Spin conditions in density-matrix bounds: Sn₂⁻ at 5.3 Å, (9e, 8o)

The bond is stretched from 2.67 to 5.3 Å. H is the Coulomb Hamiltonian of 9 electrons in the 8 natural orbitals of a ²Ag CASSCF/def2-SVP (core potential on Sn) solution, with 18 inner orbitals (4 ag, 1 b₁g, 2 b₂g, 2 b₃g, 1 au, 4 b₁u, 2 b₂u, 2 b₃u) kept full. This finite model is defined by its integrals in double precision, and its lower bounds say nothing about the continuum.

Orbitals (D2h labels; main atomic weights):
1 (ag): σ; Sn 5s 98%
2 (b₁u): σ*; Sn 5s 98%
3 (b₂u), 4 (b₃u): π; Sn 5p 100%
5 (b₂g), 6 (b₃g): π*; Sn 5p 100%
7 (ag): σ; Sn 5p 99%
8 (b₁u): σ*; Sn 5p 100%

The determinant Φ with occupations |22220010⟩ and unpaired spins up lies at −426.4884 hartree. E is H's lowest doublet eigenvalue, in millihartree (mEh) from there, and −E will be called the correlation energy. How much does each way of imposing the spin tighten the lower bound, and can the bounds order the doublet and the quartet of this H?

Energy bounds are rounded outwards (lower ones down, upper ones up). The gaps and percentages that follow come from the printed numbers.

⟨H⟩ is linear in the one- and two-electron density matrices (the moments), so its minimum under conditions that every state obeys is a lower bound, here certified in interval arithmetic. The minimizing moments are called the optimum. With annihilators a, occupations n = a†a and their total N, ⟨B†B⟩ ≥ 0 for any linear combination B of monomials aa (D), a†a† (Q) or a†a (G). For aaa (T1) or a†aa (T2), the three-electron terms cancel in ⟨B†B + BB†⟩ ≥ 0. T2′ is ⟨B†B + CC†⟩ ≥ 0, where C is of type a†aa and B adds single annihilators to it.

Full CI (308 ²Ag functions) gives a state Ψ with the leading weights |22111110⟩ 0.215, |22220010⟩ 0.202, |22202010⟩ 0.162, |22020210⟩ 0.162, |22002210⟩ 0.131, |22211001⟩ 0.032 and occupations 1.989, 1.986, 1.079, 1.079, 0.921, 0.921, 0.892, 0.133. With such a weight, Φ may lie well above the Hartree–Fock determinant, which would make relative gaps look smaller. Another doublet lies only about 9.7 mEh higher, so an optimum may resemble a mixture of states more than Ψ. Ψ proves E ≤ −220.6 and is numerically exact, so a lower bound's gap to that is its own slack. The lowest quartet (⁴B₁u, led by |22120110⟩ 0.258, |22211010⟩ 0.258) is at most −224.3 and the lowest sextet (⁶Ag, led by |22111110⟩ 0.987, |11111121⟩ 0.0053) is at most −227.6.

With only ⟨X(N − 9)⟩ = 0, for X = 1 or a†a, every spin is admitted. ⟨X(S_z − 1/2)⟩ = 0 admits every S ≥ 1/2. ⟨S²⟩ = 3/4 can also be put on spin-averaged moments. One can also fix ⟨S²⟩ together with any S_z of the doublet. In the top component, S_z = 1/2, which is Ψ's and has 5 ↑ and 4 ↓ electrons, ⟨S₋S₊⟩ = 3/4 − 1/2×3/2 = 0, so ⟨XS₊⟩ = 0 as well.

Lower bounds on E, with gaps over the correlation energy (– was not run):
imposed | moments | DQG | DQG+T1 | DQG+T1+T2′ | seconds | ⟨S²⟩ at DQG
no spin | 202 | −251.0 (14%) | −247.4 (12%) | −242.8 (10%) | 0.2/0.3/1.3 | 3.55
S², averaged | 202 | −250.4 (14%) | −247.1 (12%) | −242.5 (9.9%) | 0.1/0.3/1.0 | 0.75
S_z = 1/2 alone | 480 | −250.7 (14%) | −247.1 (12%) | – | 0.4/0.8 | 4.20
S², S_z = 1/2, S₊ | 480 | −248.9 (13%) | −245.4 (11%) | −241.6 (9.5%) | 0.4/0.8/4.3 | 0.75

The top component closes 5.0% of the averaged DQG gap.

With S_z = 1/2 alone, the DQG optimum breaks ⟨XS₊⟩ = 0 for X = a†₇↓a₇↑.
term of XS₊ | Ψ | that optimum
a†₁↑a†₇↓a₇↑a₁↓ | 0.000 | −0.001
a†₂↑a†₇↓a₇↑a₂↓ | −0.001 | 0.004
a†₃↑a†₇↓a₇↑a₃↓ | 0.002 | 0.165
a†₄↑a†₇↓a₇↑a₄↓ | 0.002 | 0.165
a†₅↑a†₇↓a₇↑a₅↓ | −0.002 | 0.128
a†₆↑a†₇↓a₇↑a₆↓ | −0.002 | 0.128
n₇↓ − n₇↑n₇↓ | 0.002 | 0.266
a†₇↓a†₈↑a₈↓a₇↑ | 0.000 | −0.001
sum | 0.001 (0 before rounding) | 0.854

Even in the top component, the DQG optimum violates T1, for example on orbitals 3, 4 [π] and 6 [π*]. Take B₁ = a₆↑a₄↓a₃↑ and B₂ = a₆↑a₄↑a₃↓ (braces are anticommutators).
rounded mean of | Ψ | DQG
{B₁†, B₁} = n₃↑n₄↓n₆↑ + (1−n₃↑)(1−n₄↓)(1−n₆↑) = 1 − n₃↑ − n₄↓ − n₆↑ + n₃↑n₄↓ + n₃↑n₆↑ + n₄↓n₆↑ | 0.166 | 0.175
{B₂†, B₂} = n₃↓n₄↑n₆↑ + (1−n₃↓)(1−n₄↑)(1−n₆↑) | 0.046 | 0.008
{B₁†, B₂} = [n₆↑ + (1−n₆↑)]a†₃↑a†₄↓a₄↑a₃↓ = a†₃↑a†₄↓a₄↑a₃↓ | −0.073 | −0.088
In the last column the cross term's size exceeds the Cauchy–Schwarz limit √(0.175×0.008) = 0.037. For B = B₁ + 2B₂, ⟨B†B + BB†⟩ = 0.175 + 4×0.008 − 4×0.088 = −0.145, against 0.058 in Ψ. Alone, this 2×2 block gains next to nothing.

There too, the DQG optimum violates T2, for example on orbitals 3, 4 [π], 5, 6 [π*] and 7 [σ]. Take B₁ = a†₆↑a₇↑a₄↑ and B₂ = a†₃↓a₇↑a₅↓.
rounded mean of | Ψ | DQG
{B₁†, B₁} = n₄↑(1−n₆↑)n₇↑ + (1−n₄↑)n₆↑(1−n₇↑) = n₆↑ − n₄↑n₆↑ + n₄↑n₇↑ − n₆↑n₇↑ | 0.319 | 0.387
{B₂†, B₂} = (1−n₃↓)n₅↓n₇↑ + n₃↓(1−n₅↓)(1−n₇↑) | 0.254 | 0.091
{B₁†, B₂} = [n₇↑ + (1−n₇↑)]a†₃↓a†₄↑a₆↑a₅↓ = a†₃↓a†₄↑a₆↑a₅↓ | −0.239 | −0.261
In the last column the cross term's size exceeds the Cauchy–Schwarz limit √(0.387×0.091) = 0.188. For B = B₁ + 2B₂, ⟨B†B + BB†⟩ = 0.387 + 4×0.091 − 4×0.261 = −0.293, against 0.379 in Ψ. Alone, this 2×2 block gains next to nothing.

With averaged moments, the DQG optimum violates T1, for example on orbitals 4 [π] and 5 [π*]. For B = a₅↑a₄↓a₄↑, {B†, B} = n₄↑n₄↓n₅↑ + (1−n₄↑)(1−n₄↓)(1−n₅↑) = 1 − n₄↑ − n₄↓ − n₅↑ + n₄↑n₄↓ + n₄↑n₅↑ + n₄↓n₅↑ has the rounded mean 0.000 in the averaged Ψ, but −0.024 in that optimum.

The quartet is bounded with averaged moments and ⟨S²⟩ = 15/4. With the top component's bounds and the two trial energies, that encloses its height above the doublet.
conditions | quartet ≥ | at least | at most
DQG | −251.0 | −251.0 − (−220.6) = −30.4 | −224.3 − (−248.9) = 24.6
DQG+T1 | −247.4 | −247.4 − (−220.6) = −26.8 | −224.3 − (−245.4) = 21.1
DQG+T1+T2′ | −242.8 | −242.8 − (−220.6) = −22.2 | −224.3 − (−241.6) = 17.3
No rung decides the order.